Two electrons in an elliptic quantum dot in a magnetic field

Two electrons in a trap with frequencies 1 and 1.8, and a magnetic field of cyclotron frequency 0.5, have the relative Hamiltonian H = p² + ¼[1.0625x² + 3.3025y²] − 0.25L + λ/r on ℝ², in oscillator units, with λ = 6 and L the angular momentum. E₁ ≤ E₂ ≤ … are its singlet levels that are even under inversion.

Bounds, including ρ, are rounded outwards (lower ones down, upper ones up), and the starting bound on E₉ is lowered by a further 0.001. Gaps come from the printed numbers.

At λ = 0 the modes have frequencies ½[√(2.8² + 0.5²) ∓ √(0.8² + 0.5²)], so the levels 0.950447(i + ½) + 1.893845(j + ½), with i + j even, begin with 1.4221 at (0, 0), 3.3230 at (2, 0), 4.2664 at (1, 1), 5.2098 at (0, 2), 5.2239 at (4, 0), 6.1673 at (3, 1), 7.1107 at (2, 2), 7.1248 at (6, 0) and 8.0541 at (1, 3). The tangent 6/r ≥ 9/2.32 − 3r²/2.32³ takes 0.960987 off each squared trap frequency, leaving modes 0.1874 and 1.5915. So E₁ ≥ 4.768 from 3.8793 + 0.5 × 0.1874 + 0.5 × 1.5915 and E₂ ≥ 5.143 from 3.8793 + 2.5 × 0.1874 + 0.5 × 1.5915.

Trial functions are rᵏ exp(ilθ) exp(−0.35r²), with θ the angle from the x axis and |l| ≤ k ≤ D, where the two lowest powers of l = 0 enter only as 1 + λr to keep ⟨H²⟩ finite. H sends rᵏ to (l² − k²)rᵏ⁻² + λrᵏ⁻¹ + (1.4k + 1.4 − 0.25l)rᵏ + (0.335625 − 0.56 cos²θ)rᵏ⁺², and between l = −2, 0 and 2, cos²θ has diagonal 1/2, 1/2, 1/2 and couplings 1/4 and 1/4.

Levels rise with λ, and if Eₙ₊₁ ≥ ρ, a state with mean η < ρ and variance σ² proves Eₙ ≥ η − σ²/(ρ − η). So start from E₉ ≥ 8.053, and raise λ while the Ritz value of E₈ (D = 28) stays under that.
λ | Ritz values just below η | η − σ²/(ρ − η) | from here on
1.9 | 6.11, 6.55, 7.26, 7.89 | 8.0144 − (1.9×10⁻¹¹)/(8.053 − 8.0144) | E₈ ≥ 8.014
2.1 | 5.52, 6.20, 6.67, 7.37 | 7.9673 − (2.2×10⁻¹¹)/(8.014 − 7.9673) | E₇ ≥ 7.967
3.1 | 5.28, 6.04, 6.65, 7.18 | 7.9062 − (3.7×10⁻¹²)/(7.967 − 7.9062) | E₆ ≥ 7.906
4.6 | 4.90, 6.09, 6.76, 7.33 | 7.86402 − (3.64×10⁻¹³)/(7.906 − 7.86402) | E₅ ≥ 7.864
5.7 | 5.42, 6.63, 7.26 | 7.8232 − (2.0×10⁻¹²)/(7.864 − 7.8232) | E₄ ≥ 7.823

At λ = 6, take ρ = 7.823. On the lowest three Ritz vectors, each negative eigenvalue μ of H − ρ against (H − ρ)² gives one of Lehmann's lower bounds ρ + 1/μ, from E₃ down. E₁'s gap is relative to its Coulomb shift 4.13.
D | functions | E₃ | E₂ | E₁ | σ² for E₁ | gap | time
4 | 12 | [6.61, 7.63] | [5.63, 6.94] | [3.44, 5.61] | 0.20 | 53% | 10 ms
6 | 24 | [7.00, 7.43] | [6.57, 6.81] | [5.542, 5.560] | 0.027 | 0.44% | 20 ms
8 | 40 | [7.309, 7.391] | [6.745, 6.773] | [5.5547, 5.5560] | 0.0026 | 0.031% | 30 ms
12 | 84 | [7.3837, 7.3849] | [6.76825, 6.76855] | [5.5555833, 5.5555894] | 1.3×10⁻⁵ | 0.00015% | 70 ms
16 | 144 | [7.3848215, 7.3848298] | [6.7685169, 6.7685186] | [5.555588178, 5.555588200] | 4.7×10⁻⁸ | 5.3×10⁻⁷% | 80 ms
Neither 3.3230 nor 5.143 could have served as Temple's ρ for E₁. E₁'s trial state has weights 0.0002, 0.0042, 0.0784, 0.5605, 0.3063, 0.0459, 0.0042, 0.0003 in l = −6, −4, −2, 0, 2, 4, 6, 8, and under 0.0001 in each other l.